An infinite triangular strip of Br, with a cell of 4.8 bohr and model ions

The chain runs along x with period a = 4.8 bohr, and each cell holds Br at (0, 2.1, 0), (1/2, −2.1, 0), given as (x/a, y, z) with y and z in bohr. The atoms are clamped model ions, with Z = 7, r_c = 0.8 for Br. They repel as point charges, and attract an electron by −Z[erf(2r/r_c + 2) + erf(2r/r_c − 2)]/2r. Electrons, N = 14 per cell, move in all of three-dimensional space with kinetic energy p²/2 and repulsion 1/r (atomic units). Bound the ground-state energy per cell, e, in the limit of long periodic supercells. Then do the same for a second geometry (square tube), with N = 28. That chain runs along x with period a = 4.9 bohr, and each cell holds Br at ±(0, 2.45, 2.45), ±(0, 2.45, −2.45), given as (x/a, y, z) with y and z in bohr.

Bounds are rounded outwards (lower ones down, upper ones up). Gaps, percentages and bounds on energy differences come from the printed numbers.

From below. Replace the repulsion by erf(r/s)/r with s = 1.4, which is smaller and has a positive Fourier transform. Its energy then lies above its tangent at any reference charge (Onsager). Neutralize each ion by Gaussian clouds ∝ exp(−r²/w²), with the charges 7 (w = 1.7). The electrons become independent, and a cloud of charge q adds q erf(r/√(w² + s²))/r to its ion's potential, which makes it short-ranged:

r | 0.4 | 0.8 | 2 | 3 | 4
Br | 2.2 | −0.94 | −0.70 | −0.13 | −0.018

The constants per cell are −N/(s√π) = −5.642 for the electrons' self-energy, −19.874 for the clouds', and 0.582 from the leftover repulsions Σqq′ erfc(d/√(w² + w′² + s²))/d between sites at distance d. They come from these pairs, at unrounded d:

pair | d | number per cell | energy
Br–Br | 4.800 | 2 | 0.300
Br–Br | 4.837 | 2 | 0.282
others | – | – | 0.0003

Neumann walls can only lower the levels, so cut space at a centred tube of cross-section 14 × 10. Outside it the potential exceeds −0.0038, so nothing there lies below the Fermi level, −0.142. Each screened ion's potential is negative from the walls on, so adding its mirror images lowers the potential inside and makes it periodic. Those bands are certified with 2633 cosine and plane waves, where a Schur complement for the others costs 0.011, and on 22 k-points, where concavity in k costs 0.0062. With both allowances they sum to at least −5.793, and the occupied ones, with all but the farthest waves' part of that complement, are:

band | parity | near k = 0 | sampled range | electrons | energy
1 | even in z | −0.860 | −0.860 to −0.732 | 2 | −1.617
2 | even in z | −0.772 | −0.772 to −0.715 | 2 | −1.483
3 | even in z | −0.369 | −0.430 to −0.336 | 2 | −0.755
4 | even in z | −0.163 | −0.420 to −0.163 | 2 | −0.584
5 | odd in z | −0.308 | −0.308 to −0.196 | 2 | −0.524
6 | even in z | −0.094 | −0.258 to −0.094 | 1.27 | −0.289
7 | odd in z | −0.236 | −0.236 to −0.184 | 2 | −0.416
8 | even in z | −0.023 | −0.188 to −0.023 | 0.73 | −0.118
The energies total −5.786. Concavity, the farthest waves and rounding take off another 0.007.

From above. Take Bloch orbitals that vanish on the walls (2297 waves, periodic parts frozen around each of 8 k-points). Confining the electric field to the tube can only raise its energy (Thomson), which bounds the electrostatics by an Ewald sum over mirror images, whose cores only repel. The freezing damps exchange at separation r by no more than a factor 1 − (r/21)², and what lies beyond is negative and dropped.

trial state | kinetic | ions and Hartree ≤ | exchange ≤ | e ≤ | time
unpolarized | 8.797 | −30.332 | −4.655 | −26.19 | 4 s

The lower bound depends on the clouds as follows, each with its own s. The sums list the three constants in the order above, and gaps are relative to the trial state's exchange energy.

clouds | s | constants + bands | e ≥ | gap to −26.19, over 4.655 | time
points (w = 0) | 2.2 | −3.590 − 25.132 + 0.079 − 5.761 | −34.41 | 177% | 3 s
7 (w = 1.7) | 1.4 | −5.642 − 19.874 + 0.582 − 5.793 | −30.73 | 98% | 3 s

At fixed clouds, s trades two losses, measured here in the best trial state: the dropped repulsion erfc(r/s)/r, mirror images included, and the energy of the density's fluctuations about its mean.

s | dropped repulsion | fluctuations | constants + bands | e ≥
0.63 | 0.430 | 8.25 | −12.538 − 22.247 + 0.249 − 1.476 | −36.02
0.98 | 1.05 | 4.17 | −8.060 − 21.297 + 0.353 − 2.689 | −31.70
1.4 | 2.16 | 2.24 | −5.642 − 19.874 + 0.582 − 5.793 | −30.73
1.8 | 3.53 | 1.39 | −4.388 − 18.410 + 0.948 − 9.607 | −31.46
2.1 | 4.72 | 1.03 | −3.761 − 17.321 + 1.336 − 12.762 | −32.51

The walls can also be moved in. The spreads are the electrons' uncertified rms y and z.

tube | potential outside ≥ | e ≥ (Neumann) | spread | e ≤ (Dirichlet) | spread
10 × 6 | −0.26 | −31.34 | some at the floor | −25.46 | 2.33, 1.08
12 × 8 | −0.037 | −30.79 | 2.40, 1.22 | −26.09 | 2.40, 1.19
14 × 10 | −0.0038 | −30.73 | 2.38, 1.19 | −26.19 | 2.42, 1.23

So −30.73 ≤ e ≤ −26.19, a gap of 0.324 per electron. Per cell it is 98% of the trial exchange energy and 17% of the upper bound's size. Narrowing the tube to 10 × 6 costs 0.61 below and 0.73 above, and there the proved floor outside, which is not sharp, limits the Fermi level. At s = 1.4 the two losses make up 47.6% and 49.3% of the gap, and the band sum's allowances 0.4%, which leaves 2.7% for the rest.

The second chain. With s = 1.4 and the clouds 7 (w = 1.7), the pair terms include 1.020 from 8 Br–Br at 4.900 and 0.030 from 10 Br–Br at 6.930. In a tube of 14 × 14, the floor outside is −0.011 and the bands fill to −0.140:

band | parity | near k = 0 | sampled range | electrons | energy
1 | even in y, even in z | −0.844 | −0.844 to −0.766 | 2 | −1.617
2 | odd in y, even in z | −0.803 | −0.803 to −0.725 | 2 | −1.534
3 | even in y, odd in z | −0.803 | −0.803 to −0.725 | 2 | −1.534
4 | odd in y, odd in z | −0.761 | −0.761 to −0.682 | 2 | −1.451
5 | even in y, even in z | −0.367 | −0.422 to −0.334 | 2 | −0.736
6 | even in y, odd in z | −0.327 | −0.386 to −0.295 | 2 | −0.659
7 | odd in y, even in z | −0.327 | −0.386 to −0.295 | 2 | −0.659
8 | even in y, even in z | −0.363 | −0.363 to −0.296 | 2 | −0.663
9 | odd in y, odd in z | −0.181 | −0.351 to −0.167 | 2 | −0.483
10 | even in y, even in z | −0.091 | −0.316 to −0.091 | 1.62 | −0.433
11 | odd in y, even in z | −0.213 | −0.283 to −0.199 | 2 | −0.480
12 | even in y, odd in z | −0.213 | −0.283 to −0.199 | 2 | −0.480
13 | odd in y, even in z | −0.064 | −0.190 to −0.064 | 1.43 | −0.234
14 | even in y, odd in z | −0.064 | −0.190 to −0.064 | 1.43 | −0.234
15 | odd in y, odd in z | −0.169 | −0.169 to −0.111 | 1.14 | −0.183
16 | odd in y, odd in z | −0.037 | −0.148 to −0.037 | 0.38 | −0.055
The energies total −11.435. Concavity, the farthest waves and rounding take off another 0.018.

trial state | kinetic | ions and Hartree ≤ | exchange ≤ | e ≤ | time
unpolarized | 17.574 | −60.643 | −9.272 | −52.34 | 13 s

clouds | s | constants + bands | e ≥ | gap to −52.34, over 9.272 | time
points (w = 0) | 2.2 | −7.181 − 50.264 + 0.131 − 11.391 | −68.71 | 177% | 3 s
7 (w = 1.7) | 1.4 | −11.284 − 39.748 + 1.050 − 11.453 | −61.44 | 98% | 3 s
3.9 (w = 1.7) + 3.1 (w = 1.8) | 1.4 | −11.284 − 38.988 + 1.210 − 12.396 | −61.46 | 98% | 3 s

s | dropped repulsion | fluctuations | constants + bands | e ≥
0.63 | 0.854 | 16.5 | −25.075 − 44.493 + 0.430 − 2.918 | −72.06
0.98 | 2.09 | 8.37 | −16.120 − 42.593 + 0.620 − 5.378 | −63.48
1.4 | 4.30 | 4.50 | −11.284 − 39.748 + 1.050 − 11.453 | −61.44
1.8 | 7.03 | 2.80 | −8.776 − 36.819 + 1.762 − 18.993 | −62.83
2.1 | 9.43 | 2.07 | −7.523 − 34.641 + 2.551 − 25.252 | −64.87

tube | potential outside ≥ | e ≥ (Neumann) | spread | e ≤ (Dirichlet) | spread
10 × 10 | −0.57 | −67.79 | some at the floor | −50.09 | 2.60, 2.60
12 × 12 | −0.091 | −61.63 | 2.75, 2.75 | −52.04 | 2.70, 2.70
14 × 14 | −0.011 | −61.44 | 2.72, 2.72 | −52.34 | 2.74, 2.74

So −61.44 ≤ e ≤ −52.34, a gap of 0.325 per electron. Per atom (2 in the first cell and 4 in the second), the second energy minus the first lies between −2.27 and 2.28, though the upper bounds alone differ by 0.01.